Temple and Schur bounds for Ni₂Mn₂ as a butterfly

Sites 1, 2 are Ni²⁺ (s = 1); sites 3, 4 are Mn²⁺ (s = 5/2). H = Σ J Sᵢ·Sⱼ over 5 bonds (model values, cm⁻¹):
J = 20 on 1–2
J = 14 on 2–4
J = 12 on 1–3, 1–4
J = 8 on 2–3
Bound E(S), the lowest energy of total spin S, and find the ground state's spin.

Bounds are rounded outwards (lower ones down, upper ones up), and the squared elements w and the terms of Schur's sum are rounded up. Errors and differences come from the printed numbers.

With S(…) summing spins, H is H₀ = 20 S₁·S₂ + 12 S(1,2)·S(3,4) plus V = −4 S₂·S₃ + 2 S₂·S₄. If S(1,2) and S(3,4) have spins a and b, H₀ has Kambe's levels ε = 4 a(a+1) − 6 b(b+1) + 6 S(S+1) − 40. Piece by piece,
  −4 S₂·S₃ ≥ −4×1×(5/2) = −10
  2 S₂·S₄ ≥ −2×1×(5/2 + 1) = −7
So V ≥ −10 − 7 = −17.

By Weyl, a sector's nth level is at least its nth ε − 17; ρ is this bound for n = 2. Its first Kambe state has ⟨H⟩ = η ≥ E, where each bond of V adds J × projection factors × the dot product of the groups it joins. V's squared elements w to other states follow from 6j symbols, and only nonzero ones are listed. Temple gives E ≥ η − Σw/(ρ − η) if η < ρ. The Schur complement gives E ≥ L if L < ρ and Σ w/(ε − 17 − L) ≤ η − L.

S = 3, 9 multiplets: (a, b) = (2, 5) at ε = −124, (1, 4) at −80, (2, 4) at −64, (0, 3) at −40, …
  η = −124 − 4×(1/2)×(1/2)×(−12) + 2×(1/2)×(1/2)×(−12) = −118, and ρ = −97.
  To (1, 4) at −80: w = (−4 − 2)²×55/72 = 27.5
  To (2, 4) at −64: w = (−4 − 2)²×11/24 = 16.5
  Temple: E ≥ −118 − 44/21 ≥ −120.10.
  Schur: L = −119.65 works, as 27.5/22.65 + 16.5/38.65 ≤ 1.215 + 0.427 = 1.642 ≤ 1.65.

S = 2, 9 multiplets: (a, b) = (2, 4) at ε = −100, (1, 3) at −68, (2, 3) at −52, (0, 2) at −40, …
  η = −100 − 4×(1/2)×(1/2)×(−10) + 2×(1/2)×(1/2)×(−10) = −95, and ρ = −85.
  To (1, 3) at −68: w = (−4 − 2)²×10/7 < 51.43
  To (2, 3) at −52: w = (−4 − 2)²×5/7 < 25.72
  Temple: E ≥ −95 − 77.15/10 ≥ −102.72.
  Schur: L = −99.42 works, as 51.43/14.42 + 25.72/30.42 ≤ 3.567 + 0.846 = 4.413 ≤ 4.42.

S = 4, 8 multiplets: (a, b) = (1, 5) at ε = −92, (2, 5) at −76, (0, 4) at −40, (1, 4) at −32, …
  η = −92 − 4×(1/2)×(1/2)×(−6) + 2×(1/2)×(1/2)×(−6) = −89, and ρ = −93.
  To (2, 5) at −76: w = (−4 + 2)²×3/2 = 6
  To (0, 4) at −40: w = (−4 − 2)²×55/54 < 36.67
  To (1, 4) at −32: w = (−4 − 2)²×11/36 = 11
  To (2, 4) at −16: w = (−4 − 2)²×7/108 < 2.334
  Temple fails, as η ≥ ρ.
  Schur: L = −94.44 works, as 6/1.44 + 36.67/37.44 + 11/45.44 + 2.334/61.44 ≤ 4.167 + 0.98 + 0.243 + 0.038 = 5.428 ≤ 5.44.

Diagonalization certifies −119.00848 ≤ E(3) ≤ −119.00847. Errors from that upper end, relative to η − E ≈ −118 + 119.00847 = 1.00847, with Schur and Ritz keeping the lowest Kambe states exactly:
  Weyl: ≥ −141 (2181%)
  Temple: ≥ −120.10 (108%)
  1 state: ≥ −119.65 (64%), ≤ −118 (100%)
  2 states: ≥ −119.18 (17%), ≤ −118.66 (35%)
  3 states: ≥ −119.0147 (0.62%), ≤ −118.980 (2.8%)
  5 states: ≥ −119.00872 (0.025%), ≤ −119.00749 (0.097%)
With the true second level, about −79.30, in place of ρ, Temple's formula would give −118 − 44/38.7 ≈ −119.14, an error of 13%.

For other spins Weyl gives E(1) ≥ −93 from (2, 3), E(0) ≥ −69 from (2, 2), E(5) ≥ −57 from (0, 5), and no less for the rest. So S = 3 is lowest, by between −99.42 + 119.00847 = 19.58847 and −95 + 119.00848 = 24.00848 cm⁻¹.